Choosing N-representability conditions beyond P, Q and G: 5 electrons in 6 orbitals of the radical cation of propargyl alcohol with its C2–C3 bond stretched to 2.15 Å

C₃H₄O⁺, the radical cation of propargyl alcohol (SMILES C#CCO, with its heavy atoms numbered from the left), with its C2–C3 bond stretched from 1.43 to 2.15 Å. Bond lengths in Å: C1–C2 1.21; C3–H6 1.12. We keep 5 electrons in 6 localized ROHF/6-31G orbitals of the doublet, and freeze the other 24. Filled in the mean field: 1 = σ(C2–C3), 2 = σ(C3–H6). Half filled: 3 = π(C1–C2). Empty: 4 = π*(C1–C2), 5 = σ*(C2–C3), 6 = σ*(C3–H6).

H = Σ h_pq E_pq + ½ Σ (pq|rs)(E_pq E_rs − δ_qr E_ps), where E_pq = a_p†a_q + b_p†b_q, and a and b annihilate up and down electrons. Our bounds are for this finite model, defined by these rounded integrals, with h_pq = h_qp, (pq|rs) = (qp|rs) = (rs|pq) and all others zero. Repulsion integrals under 8 were replaced by their mean field. All energies are in millihartree.
h11 = −2318, h22 = −2413, h33 = −1787, h44 = −1524, h55 = −1962, h66 = −1523, h12 = −67, h14 = −16, h16 = −18, h23 = −8, h24 = 16, h25 = 69, h26 = −132, h34 = 287, h36 = 2, h46 = −21, h56 = 95
(11|11) = 577, (11|22) = 302, (11|33) = 364, (11|44) = 414, (11|55) = 445, (11|66) = 287, (22|22) = 698, (22|33) = 174, (22|44) = 187, (22|55) = 459, (22|66) = 634, (33|33) = 490, (33|44) = 490, (33|55) = 253, (33|66) = 169, (44|44) = 516, (44|55) = 283, (44|66) = 180, (55|55) = 570, (55|66) = 435, (66|66) = 630
(12|12) = 9, (13|13) = 24, (14|14) = 45, (15|15) = 111, (25|25) = 35, (26|26) = 160, (34|34) = 146, (45|45) = 13, (56|56) = 25
(11|12) = 17, (11|15) = 88, (11|16) = −10, (11|25) = −28, (11|26) = 50, (11|34) = −122, (11|56) = −18, (22|14) = 8, (22|15) = −91, (22|16) = 25, (22|23) = 16, (22|24) = −16, (22|26) = 17, (22|34) = −37, (33|15) = 84, (33|16) = −10, (33|23) = −8, (33|25) = −12, (33|26) = 15, (33|34) = 14, (33|56) = −10, (44|15) = 101, (44|16) = −11, (44|23) = −9, (44|24) = 8, (44|25) = −15, (44|26) = 18, (44|34) = −15, (44|56) = −12, (55|12) = 13, (55|15) = −65, (55|25) = −17, (55|26) = 113, (55|34) = −73, (66|12) = −8, (66|15) = −86, (66|16) = 24, (66|23) = 14, (66|24) = −14, (66|26) = −22, (66|34) = −34
(12|25) = −16, (12|26) = 14, (12|56) = −11, (13|14) = −31, (13|35) = 12, (13|45) = −16, (14|35) = −15, (14|45) = 23, (15|16) = −9, (15|26) = −34, (15|34) = −39, (16|25) = −9, (16|26) = −9, (16|56) = −10, (25|26) = −10, (25|56) = 26, (35|45) = −8

How cheaply can we bound the energy E of the lowest doublet to within 1.5? The variational 2-RDM (two-electron reduced density matrix) lower bound, or bootstrap, is a semidefinite program. Its unknowns are the one- and two-body moments (expectation values), and it minimizes ⟨H⟩ under conditions that the true state meets. The moments that it finds, the minimizer, need not be those of any state. They can be taken real, and averaged over spin rotations. For an open shell, averaging over rotations makes the program smaller but the bound weaker. We start with the sum rules ⟨N⟩ = 5, ⟨E_pq N⟩ = 5⟨E_pq⟩ and ⟨S²⟩ = ¾, and with ⟨O†O⟩ ≥ 0 for every O that removes two electrons (the P condition), adds two (Q) or moves one (G). At each step we try further conditions, going on to larger ones, up to a limit, if none gains much. We shortlist them by their results, and from that list keep the cheapest that meets the target, or else the cheapest that gains at least nine tenths as much as the best.

For orbital 1, say, n1 = E11, m1 = 2 − n1, q1 = n1 − 1, S1 is its spin, and z1, s1 and d1 project on zero, single and double occupation. A configuration lists the number of electrons in each orbital. The upper bound comes from a truncated configuration-interaction (CI) trial state, here CISD (up to two electrons moved from 221000), at −7769.50. Its main configurations, with their weights rounded down, are 221000 96.5%, 021020 1.1%, 201002 0.85%, 121010 0.52%, 120110 0.33%, 022100 0.16%. We build several such states with the help of full CI, which is affordable here, and pick one with a small error. Full CI also guides the search, by showing how much is left to gain. Numbers are computed in floating point unless they are called proved. Proved bounds are rounded outwards. Unproved energies and gains can be off by 1 in their last digit, as we round them so that they add up. Working uses the printed numbers, an expectation value given without working uses the unrounded moments, and a 0 may be a small number rounded.

Step 1. P, Q and G give −7777.99, which leaves a gap of 8.49. We show a few of the moments, rounded, in units of 10⁻⁴. We mostly pick ones that differ a lot from the trial state's, or that a test below depends on.
moment | meaning | trial state | minimizer
d5 | σ*(C2–C3) doubly occupied | 118 | 204
m1 | holes in σ(C2–C3) | 400 | 643
m1m2 | holes in σ(C2–C3) times holes in σ(C3–H6) | 15 | 321
m2n5 | holes in σ(C3–H6) times electrons in σ*(C2–C3) | 41 | 346
m2n6 | holes in σ(C3–H6) times electrons in σ*(C3–H6) | 365 | 444
S3·S5 | spin correlation of π(C1–C2) and σ*(C2–C3) | −37 | −95
E51² | a pair from σ(C2–C3) to σ*(C2–C3) | −2085 | −2557
Against the trial state, the minimizer changes the terms of H that move no electrons by +13.6. Among the others, it saves most on moving a pair from σ(C2–C3) to σ*(C2–C3) (−5.2), then an electron from σ(C2–C3) to σ*(C2–C3) (−2.8), then two electrons from σ(C2–C3) and π(C1–C2) to π*(C1–C2) and σ*(C2–C3) (−2.6).

Erdahl's T1 condition is ⟨O†O + OO†⟩ ≥ 0 for any sum O of products of three annihilators. The three-body terms cancel. T2 is like T1, but for products of a creator followed by two annihilators. The negative eigenvalues of the whole T1 matrix, over spin orbitals, add up to −1485 in those units, with most weight on products of the orbitals 256 (21%), 125 (9%), 115 (8%) and 135 (7%). Those of T2 add up to −6137, led by 1†26 (6%), 5†15 (6%), 1†25 (5%) and 5†35 (4%).

To find the numbered tests, we scan thousands of simple inequalities at the minimizer, and pick a few that it breaks, favouring short ones with a large estimated gain.

(1) An odd number of electrons in σ(C3–H6), σ*(C2–C3) and σ*(C3–H6) leaves a net spin. With Y = m2 − n5 − n6 + 1 and T = S2 − S5 − S6, Y + 2Tz is odd, so its square is at least 1, and averaging over rotations gives 3Y² + 4T² ≥ 3.
⟨Y²⟩ = ⟨1 + 3 m2 − n5 − n6 + 2 z2 + 2 d5 + 2 d6 − 2 m2n5 − 2 m2n6 + 2 n5n6⟩ = 10000 + 3(290) − 510 − 232 + 2(131) + 2(204) + 2(103) − 2(346) − 2(444) + 2(98) = 9620
⟨T²⟩ = ⟨¾ s2 + ¾ s5 + ¾ s6 − 2 S2·S5 − 2 S2·S6 + 2 S5·S6⟩ = ¾(27) + ¾(102) + ¾(26) − 2(22) − 2(−9) + 2(−25) ≈ 40
⟨3Y² + 4T² − 3⟩ = 3(9620) + 4(40) − 30000 = −980, which is impossible. The trial state gives 77.

(2) The spin of σ*(C2–C3) can't pair fully with σ(C2–C3) and π(C1–C2) at once. They have spin j ≤ 1, and its product with a spin ½ is at least −(j + 1)/2. So S5·(S1 + S3) ≥ −s5.
⟨s5 + S1·S5 + S3·S5⟩ = 102 + (−54) + (−95) = −47, which is impossible. The trial state gives 33.

Braces limit O to some orbitals. Three sets in braces give the orbitals for each of O's three factors. Doublet or quartet limits O to that spin. We can ask that a few orbitals have a positive reduced density matrix, with only the electron numbers and spins that the other orbitals can complete. Its higher moments are new unknowns, shared with any other condition on those orbitals.
A condition's cost is its number of Lagrange multipliers: one for an equation or inequality, and r(r + 1)/2 for each spin block with r rows, which makes 2034 for P, Q and G. Its least eigenvalue is that of its matrix at the current minimizer, in the moments' units, with a row for each distinct product of operators. Its gain is the rise in the bound when we add it and solve again. A density matrix has a row for each allowed state. Higher moments are chosen to make the least eigenvalue as large as possible, even where kept conditions share them.
To search for good orbitals for a type of condition, we estimate the gains of many choices, solve with up to three of the most promising, and list the best. Other candidates may just take the orbitals of a numbered test. In all we solve with 16 conditions, and list 8.
condition | cost | least eigenvalue | gain
T2 on {2,5} | 39 | −17 | 0.06
quartet T2 on {1,2,6} | 45 | −51 | 0.52
quartet T1 on {1,2,4,5,6} | 55 | −36 | 0.52
doublet T1 on {6}{1,2,6}{2,5,6} | 55 | −55 | 1.07
(2) for every choice of orbitals | 60 | – | 0.13
density matrix of {1,3,5} | 104 | −4.0 | 0.70
density matrix of {2,5,6} | 104 | −3.6 | 1.38
T1 on {2,6}{1,5,6}{2,5,6} | 146 | −55 | 2.17
We keep T1 on {2,6}{1,5,6}{2,5,6}, and the gap falls to 6.32.

Step 2.
moment | meaning | trial state | minimizer
m1 | holes in σ(C2–C3) | 400 | 600
q3 | excess electrons in π(C1–C2) | −18 | 87
m1m2 | holes in σ(C2–C3) times holes in σ(C3–H6) | 15 | 333
q3n4 | excess electrons in π(C1–C2) times electrons in π*(C1–C2) | −18 | −136
E51² | a pair from σ(C2–C3) to σ*(C2–C3) | −2085 | −2393

The negative eigenvalues of T1 add up to −1070, led by 334 (14%), 135 (10%), 115 (9%) and 134 (8%). Those of T2 add up to −5650, led by 5†15 (4%), 4†15 (4%), 4†14 (3%) and 6†24 (3%).

(3) An odd number of electrons in π*(C1–C2) leaves a net spin. With Y = 2 q3 + n4 − 1 and T = S4 − 2 S6, Y + 2Tz is odd, so 3Y² + 4T² ≥ 3.
⟨Y²⟩ = ⟨5 − 4 q3 − n4 − 4 s3 + 2 d4 + 4 q3n4⟩ = 50000 − 4(87) − 168 − 4(9887) + 2(65) + 4(−136) = 9522
⟨T²⟩ = ⟨¾ s4 + 3 s6 − 4 S4·S6⟩ = ¾(38) + 3(28) − 4(8) = 80.5
⟨3Y² + 4T² − 3⟩ = 3(9522) + 4(80.5) − 30000 = −1112, which is impossible. The trial state gives 870. Mixing in 1112/1982 ≈ 56% of the trial state would repair it, so alone it can close at most that much of the gap.

(4) X = q3 + n4, the electrons in π(C1–C2) and π*(C1–C2) less 1, takes integer values, so X² ≥ X.
⟨X⟩ = ⟨q3 + n4⟩ = 87 + 168 = 255
⟨X²⟩ = ⟨1 + n4 − s3 + 2 d4 + 2 q3n4⟩ = 10000 + 168 − 9887 + 2(65) + 2(−136) = 139
⟨½X(X − 1)⟩ = ½(139) − ½(255) = −58, which is impossible. The trial state gives 34. So alone it can close at most 58/92 ≈ 63% of the gap.

We solve with 16 conditions, and list 10.
condition | cost | least eigenvalue | gain
(4) alone | 1 | – | 0.23
(3) alone | 1 | – | 0.11
density matrix of {3,4} | 15 | −14 | 0.24
T2 on {5,6} | 39 | −2.1 | 0.01
quartet T2 on {1,3,4}†{1,5}{4,5} | 45 | −22 | 0.11
quartet T1 on {1,2,4,5,6} | 55 | −5.1 | 0.03
density matrix of {3,4,6} | 104 | −3.9 | 0.29
density matrix of {2,5,6} | 104 | −1.1 | 0.29
doublet T1 on {4,5}{1,3,4}{1,3,5} | 171 | −65 | 1.37
T1 on {1,5}{1,3,4}{3,4,5} | 181 | −69 | 1.02
The last addition has cut the gain of quartet T1 on {1,2,4,5,6} from 0.52 to 0.03. We keep doublet T1 on {4,5}{1,3,4}{1,3,5}, and the gap falls to 4.95.

Step 3.
moment | meaning | trial state | minimizer
d6 | σ*(C3–H6) doubly occupied | 87 | 97
m1m2 | holes in σ(C2–C3) times holes in σ(C3–H6) | 15 | 304
m2n5 | holes in σ(C3–H6) times electrons in σ*(C2–C3) | 41 | 276
S3·S6 | spin correlation of π(C1–C2) and σ*(C3–H6) | 0 | 37
E51 | an electron from σ(C2–C3) to σ*(C2–C3) | −622 | −673

The negative eigenvalues of T1 add up to −851, led by 236 (13%), 135 (10%), 125 (8%) and 115 (6%). Those of T2 add up to −4491, led by 5†15 (4%), 1†15 (4%), 1†13 (3%) and 1†25 (3%).

(5) The spin of π(C1–C2) can couple to σ*(C3–H6) only while that holds one electron, and S3·S6 is −¾ in a singlet and ¼ in a triplet. So S3·S6 ≤ ¼ s6.
⟨¼ s6 − S3·S6⟩ = ¼(29) − 37 = −29.75, which is impossible. The trial state gives 5.6.

T2′ extends T2 by letting each of its two squares add its own single annihilators, on any of the same orbitals, to O.
We solve with 31 conditions, and list 12. From a long list like this one we also drop some at random, but never the best of all.
condition | cost | least eigenvalue | gain
(5) for every choice of orbitals | 30 | – | 0.11
T2 on {3,6} | 39 | −35 | 0.03
quartet T1 on {1,2,3,4,5} | 55 | −16 | 0.05
doublet T1 on {1,6}{2,3,5}{2,3,5} | 171 | −58 | 0.22
quartet T2 on {1,5,6}†{1,5,6}{3,5,6} | 171 | −29 | 0.17
T1 on {1,5}{1,3,4}{3,4,5} | 181 | −13 | 0.12
T1 on {2,3,5,6} | 220 | −55 | 0.21
density matrices of {1,3,5}, {1,3,6} and {2,3,6} | 312 | −4.7 | 0.42
quartet T2 on {1,2,3,5,6}†{1,5,6}{2,5,6} | 465 | −29 | 0.30
density matrix of {1,3,4,5} | 846 | −1.6 | 1.99
T1 on {1,2,3,5,6} | 875 | −61 | 0.66
T2′ on {1,2,5}†{2,3}{1,2,3,5} | 1110 | −47 | 0.23
We keep the density matrix of {1,3,4,5}, and the gap falls to 2.96.

Step 4.
moment | meaning | trial state | minimizer
d6 | σ*(C3–H6) doubly occupied | 87 | 96
m1m2 | holes in σ(C2–C3) times holes in σ(C3–H6) | 15 | 156
S3·S6 | spin correlation of π(C1–C2) and σ*(C3–H6) | 0 | 38
E51 | an electron from σ(C2–C3) to σ*(C2–C3) | −622 | −658
E62² | a pair from σ(C3–H6) to σ*(C3–H6) | −1822 | −1921
Against the trial state, the minimizer changes the terms of H that move no electrons by +7.49. Among the others, it saves most on moving a pair from σ(C3–H6) to σ*(C3–H6) (−1.58), then an electron from σ(C2–C3) to σ*(C2–C3) (−1.54), then a pair from σ(C2–C3) to σ*(C2–C3) (−1.51).

The negative eigenvalues of T1 add up to −657, led by 236 (16%), 135 (10%), 125 (9%) and 126 (8%). Those of T2 add up to −2766, led by 2†23 (4%), 3†26 (4%), 6†36 (4%) and 1†26 (4%).

(6) W = 2 S5·S6 − S3·S6 vanishes unless σ*(C3–H6) has an unpaired electron. If only orbital 5 has one too, W ≥ −3/2, and if only 3 has, W ≥ −¼. If both have, W is ¼ in the quartet and −¼ ± ½√7 in the doublets. So, rounding down, W ≥ −(13/8) s6.
⟨(13/8) s6 + 2 S5·S6 − S3·S6⟩ = (13/8)(27) + 2(−20) − 38 ≈ −34, which is impossible. The trial state gives 14.4.

We solve with 18 conditions, and list 11.
condition | cost | least eigenvalue | gain
density matrix of {3,5,6} | 104 | −4.2 | 0.05
(6) for every choice of orbitals | 120 | – | 0.04
T1 on {5,6}{1,2,3}{1,2,3} | 192 | −47 | 0.19
quartet T1 | 210 | −21 | 0.04
doublet T1 on {5,6}{2,3,5}{1,2,3,5} | 351 | −50 | 0.25
T2 on {2,3,6} | 423 | −43 | 0.15
quartet T2 on {2,4,5,6}†{1,3,5,6}{2,3,5,6} | 820 | −13 | 0.32
T1 on {1,2,3,5,6} | 875 | −53 | 0.36
quartet T2 on {2,3,4,5,6}†{1,3,5,6}{2,3,5,6} | 1275 | −18 | 0.43
T2 on {1,2,5,6} | 2380 | −21 | 0.52
all of T1 | 2695 | −57 | 0.87
We keep all of T1, and the gap falls to 2.09.

Step 5.
moment | meaning | trial state | minimizer
m1 | holes in σ(C2–C3) | 400 | 471
m1m2 | holes in σ(C2–C3) times holes in σ(C3–H6) | 15 | 83
m2n6 | holes in σ(C3–H6) times electrons in σ*(C3–H6) | 365 | 401
n4n6 | electrons in π*(C1–C2) times electrons in σ*(C3–H6) | 0 | 44
E51 | an electron from σ(C2–C3) to σ*(C2–C3) | −622 | −658

The whole T1 matrix has hardly any negative part. The negative eigenvalues of T2 add up to −412, led by 6†26 (11%), 6†56 (5%), 4†26 (5%) and 6†16 (5%).

(7) This tests the amplitude for moving an electron from σ*(C2–C3) to σ*(C3–H6) with the T2 operators u = E46a2, v = E42a6 and w = E45a2, writing (u,v) for ⟨u†v + vu†⟩.
(u,u) = ⟨n6 + ½ m2n4 − ½ m2n6 − ½ n4n6 − 2 S4·S6⟩ = 214 + ½(48) − ½(401) − ½(44) − 2(8) = −0.5, which is already impossible
(v,v) = ⟨n6 + ½ m2n4 − ½ m2n6 − ½ n4n6 − 2 S2·S4⟩ = 214 + ½(48) − ½(401) − ½(44) − 2(4) = 7.5
(w,w) = ⟨n5 + ½ m2n4 − ½ m2n5 − ½ n4n5 − 2 S4·S5⟩ = 395 + ½(48) − ½(92) − ½(53) − 2(−23) = 392.5
(u,v) = ⟨−½ n6 − ¼ m2n4 + ¼ m2n6 + ¼ n4n6 + S2·S4 − S2·S6 + S4·S6⟩ = −½(214) − ¼(48) + ¼(401) + ¼(44) + 4 − (−10) + 8 = 14.25
(u,w) = ⟨E65 − ½ E65m2 + E45E64⟩ = −57 − ½(−43) + (−6) = −41.5
(v,w) = ⟨−½ E65 + ½ E62E25 − ½ E45E64⟩ = −½(−57) + ½(−23) − ½(−6) = 20
For O = 6u − 4v + w, (O,O) = 36(−0.5) + 16(7.5) + 392.5 − 48(14.25) + 12(−41.5) − 8(20) = −847.5, which is impossible. The trial state gives 397. So alone it can close at most 847.5/1244.5 ≈ 68% of the gap.

We solve with 6 conditions, and list 4.
condition | cost | least eigenvalue | gain
(7) alone | 1 | – | 0.02
quartet T1 | 210 | 0 | 0.00
T2′ on {1,2,5,6} | 2928 | −7.0 | 0.23
T2′ on {1,2,4,5,6}†{2,6}{1,2,3,5,6} | 4908 | −9.6 | 0.30
We keep T2′ on {1,2,4,5,6}†{2,6}{1,2,3,5,6}, and the gap falls to 1.79.

Step 6.
moment | meaning | trial state | minimizer
m1 | holes in σ(C2–C3) | 400 | 466
n5 | electrons in σ*(C2–C3) | 342 | 388
s3 | π(C1–C2) singly occupied | 9949 | 9916
E51 | an electron from σ(C2–C3) to σ*(C2–C3) | −622 | −649
E51² | a pair from σ(C2–C3) to σ*(C2–C3) | −2085 | −2206

The whole T1 matrix has hardly any negative part. The negative eigenvalues of T2 add up to −140, led by 5†15 (7%), 6†14 (5%), 4†14 (5%) and 5†14 (4%).

We solve with 10 conditions, and list 7.
condition | cost | least eigenvalue | gain
quartet T1 | 210 | 0 | 0.00
density matrix of {1,2,5,6} | 846 | −0.08 | 0.23
T2 on {1,2,5,6} | 2380 | −0.65 | 0.00
T2′ on {1,2,5,6} | 2928 | −1.0 | 0.02
T2 on {1,2,3,5,6} | 9150 | −2.4 | 0.03
T2 on {1,2,4,5,6}†{1,2,3,5,6}{1,2,3,4,5,6} | 18250 | −5.2 | 0.11
all of T2 | 27531 | −6.2 | 0.30
We keep all of T2, and the gap falls to 1.49.

These six additions cost 36297, and meet the target. Leaving out each addition in turn would lose 0.00, 0.00, 0.14, 0.01, 0.00 and 0.30. So T2′ on {1,2,4,5,6}†{2,6}{1,2,3,5,6}, the costliest that the target can spare, could now be dropped, which would save 4908 and leave a gap of 1.49. For comparison, P, Q and G would leave 3.13 with all of T1 at a cost of 2695, or 1.29 with all of T2′ at a cost of 30201.

For the member of the multiplet with Sz = S, which S₊ annihilates, instead of the average over rotations, P, Q and G alone would cost 5772 and leave an energy gap of 5.39.

For the conditions that we kept, the Lagrange multipliers write H as a constant plus terms with nonnegative expectation values (a sum-of-squares certificate, too long to print). Rounding them and the trial state, checking in exact arithmetic and rounding the result outwards proves −7771.00 ≤ E ≤ −7769.50.
Evaluating the certificate in the trial state shows where the remaining gap is, rounded so as to add up: 0.13 in P, 0.02 in Q, 0.27 in G, 0.18 in the density matrix of {1,3,4,5}, 0.03 in all of T1, 0.19 in T2′ on {1,2,4,5,6}†{2,6}{1,2,3,5,6} and 0.67 in all of T2. The other conditions have under 0.01 each. Full CI gives −7770.65, so 1.15 of the gap is the trial state's own error.